The 5gδ level of ON¹⁴⁺ at R = 3 bohr

An electron in ℝ³ has H = −½Δ − 8/r_A − 7/r_B in atomic units, with A and B fixed 3 apart. In ξ = (r_A+r_B)/3 and η = (r_B−r_A)/3, 5gδ has axial angular momentum m = 2, no node in ξ and 2 nodes in η. We enclose the 5gδ eigenvalue E.

Bounds are rounded outwards (lower ones down, upper ones up). Gaps and percentages come from the printed numbers, unless stated otherwise.

At R = 0 the level is the 5g state of charge 15, at −9/2. 3dδ, 4fδ and 5gδ never cross, so at large R they end at −32/9 (n = 3 on A), −49/18 (n = 3 on B) and −2 (n = 4 on A), 5gδ with parabolic numbers n₁ = 0, n₂ = 1.

With E = −(2/9)p², 2r_Ar_B(H−E) splits into
X = −∂(ξ²−1)∂ + 4/(ξ²−1) + p²(ξ²−1) − 45ξ on ξ > 1 and Y = −∂(1−η²)∂ + 4/(1−η²) + p²(1−η²) − 3η on |η| < 1.
Let α be X's lowest eigenvalue, and β Y's third. Both grow with p, and they cancel at the p of 5gδ. So any p and λ with α ≥ λ ≥ −β prove E ≥ −(2/9)p², and the reverse inequalities prove the reverse.

For a lower bound take p = 4.45 and λ = −32, and put ν = 45/2p = 450/89 and x = 8.9(ξ−1). Expand in Laguerre functions, f = x e^(−x/2) Σ cₖLₖ⁽²⁾(x), whose squared norms go as the binomials C(k+2,2). X is the diagonal 17.8(k+3/2) − ν(ν−1) − 45, plus D†D with D = x d/dx + x/2 − 361/89, minus 17.8/(x+17.8). D†D is a sum of squares that link neighbouring k. The last term is −1 plus more squares, since f²x/(x+17.8) is the minimum of (f−d)² + xd²/17.8 over a second series d with coefficients dₖ. Dropping the squares that reach k ≥ 3 can only lower X + 32. It leaves a diagonal tail ≥ 45.5 and this form, exact in the proof and rounded here:
−7.809c₀² + 29.97c₁² + 166.7c₂² + (3.056c₀ + 3c₁)² + 3(2.056c₁ + 4c₂)² + (c₀ − d₀)² + 3(c₁ − d₁)² + 6(c₂ − d₂)² + 0.1685(d₀ − d₁)² + 0.6742(d₁ − d₂)².
Gaussian elimination, here and below on the exact form, gives the pivots 1.17 (d₀), 1.68 (c₀), 3.81 (d₁), 3.21 (c₁), 6.51 (d₂), 29.6 (c₂). Each negative one counts an eigenvalue under λ, and with no negative pivot, α ≥ −32.

On series Σ (2l+1)uₗPₗ⁽²⁾(η) of associated Legendre functions, Y − 32 has the form Σ C(l+2,4)[(2l+1)(l²+l−35)uₗ² + 3(l+3)(uₗ−uₗ₊₁)² + 19.8025(l+3)(l+4)(uₗ−uₗ₊₂)²/(2l+3)]. Dropping the squares that reach l ≥ 10 leaves a tail ≥ 75 and this symmetric 8×8 band matrix:
l | diagonal | to l+1 | to l+2 | pivot
2 | −45.13 | −15 | −84.87 | −45.1
3 | −237.9 | −90 | −462.1 | −233
4 | −22.94 | −315 | −1512 | 153
5 | 3531 | −840 | −3839 | 4205
6 | 18929 | −1890 | −8317 | 2200
7 | 65344 | −3780 | −16145 | 53069
8 | 151117 | −6930 | – | 111840
9 | 367925 | – | – | 361471
With 2 negative pivots, β ≥ 32 and E ≥ −(2/9)(4.45)² ≥ −4.401.

For an upper bound keep every square, but set the coefficients with k ≥ 3 or l ≥ 10 to zero, which can only raise α and β. At p = 4.43, λ = −32 and ν = 2250/443, X + 32 gives
−8.137c₀² + 28.75c₁² + 163.8c₂² + (3.079c₀ + 3c₁)² + 3(2.079c₁ + 4c₂)² + 6(1.079c₂)² + (c₀ − d₀)² + 3(c₁ − d₁)² + 6(c₂ − d₂)² + 0.1693(d₀ − d₁)² + 0.6772(d₁ − d₂)² + 1.693d₂²,
which is about −2.2 at (d₀, c₀, d₁, c₁, d₂, c₂) = (4, 5, −1, −1, 0, 0), so α < −32. Y − 32 gives Σ C(l+2,4)[(2l+1)(l²+l−35)uₗ² + 3(l+3)(uₗ−uₗ₊₁)² + 19.6249(l+3)(l+4)(uₗ−uₗ₊₂)²/(2l+3)]:
l | diagonal | to l+1 | to l+2 | pivot
2 | −45.89 | −15 | −84.11 | −45.9
3 | −242.1 | −90 | −457.9 | −237
4 | −37.26 | −315 | −1499 | 133
5 | 3492 | −840 | −3804 | 4093
6 | 18841 | −1890 | −8242 | −235
7 | 65164 | −3780 | −16000 | 155657
8 | 179674 | −6930 | – | 302066
9 | 427769 | – | – | 425817
With 3 negative pivots, β < 32 and E < −4.361.

Keeping N Laguerre and L Legendre terms, and tuning p, gives these bounds on E. The spreads are the distances between the two bounds on α, and on β, at the true p.
N | L | α spread | β spread | lower | upper | gap/(−E) | time
0 | 0 | – | – | −8.94 | none | – | 10 ms
2 | 4 | 0.5 | 8 | −5.21 | −4.28 | 21% | 10 ms
2 | 6 | 0.5 | 0.6 | −4.51 | −4.37 | 3.2% | 10 ms
3 | 8 | 0.003 | 0.004 | −4.39111 | −4.39037 | 0.017% | 10 ms
4 | 10 | 4×10⁻⁸ | 9×10⁻⁶ | −4.3904591 | −4.3904579 | 2.7×10⁻⁵% | 10 ms
4 | 12 | 4×10⁻⁸ | 1×10⁻⁸ | −4.3904579641 | −4.3904579579 | 1.4×10⁻⁷% | 10 ms
The first row, with no squares, solves 6p + 22.5/p − 506.25/p² = 29. With long cuts but one whole group of squares omitted, the bound is −7.22 without p²(1−η²) (64% too low), −5.15 without D†D (17% too low), −4.75 without 3(1−η) (8.2% too low) and −4.413 without the differences of the dₖ (0.51% too low).

Uncertified, the eigenfunctions of X and Y for 5gδ have ⟨ξ⟩ = 1.480, ⟨ξ²⟩ = 2.262, ⟨η⟩ = 0.006 and ⟨η²⟩ = 0.364. So ⟨1/r_A⟩ = (2/3)(1.480 + 0.006)/(2.262 − 0.364) = 0.522, ⟨1/r_B⟩ = (2/3)(1.480 − 0.006)/(2.262 − 0.364) = 0.518. Their unrounded values give ⟨−½Δ⟩ = 3.41 and, by the virial theorem, dE/dR = 0.33.

Stretching ON¹⁴⁺ in 5gδ, cuts that reach a gap of 0.01% before rounding give:
R | p | N | L | E
1.5 | 2.3 | 4 | 7 | [−4.6404, −4.6403]
3 | 4.4 | 3 | 9 | [−4.3908, −4.3903]
5 | 6.7 | 3 | 11 | [−3.6337, −3.6334]
8 | 9.7 | 3 | 13 | [−2.9526, −2.9523]
12 | 14 | 3 | 16 | [−2.6170, −2.6168]
25 | 27 | 3 | 23 | [−2.2881, −2.2879]
At R = 1.5 the level is below both its limits, so neither −9/2 nor −2 bounds it from below.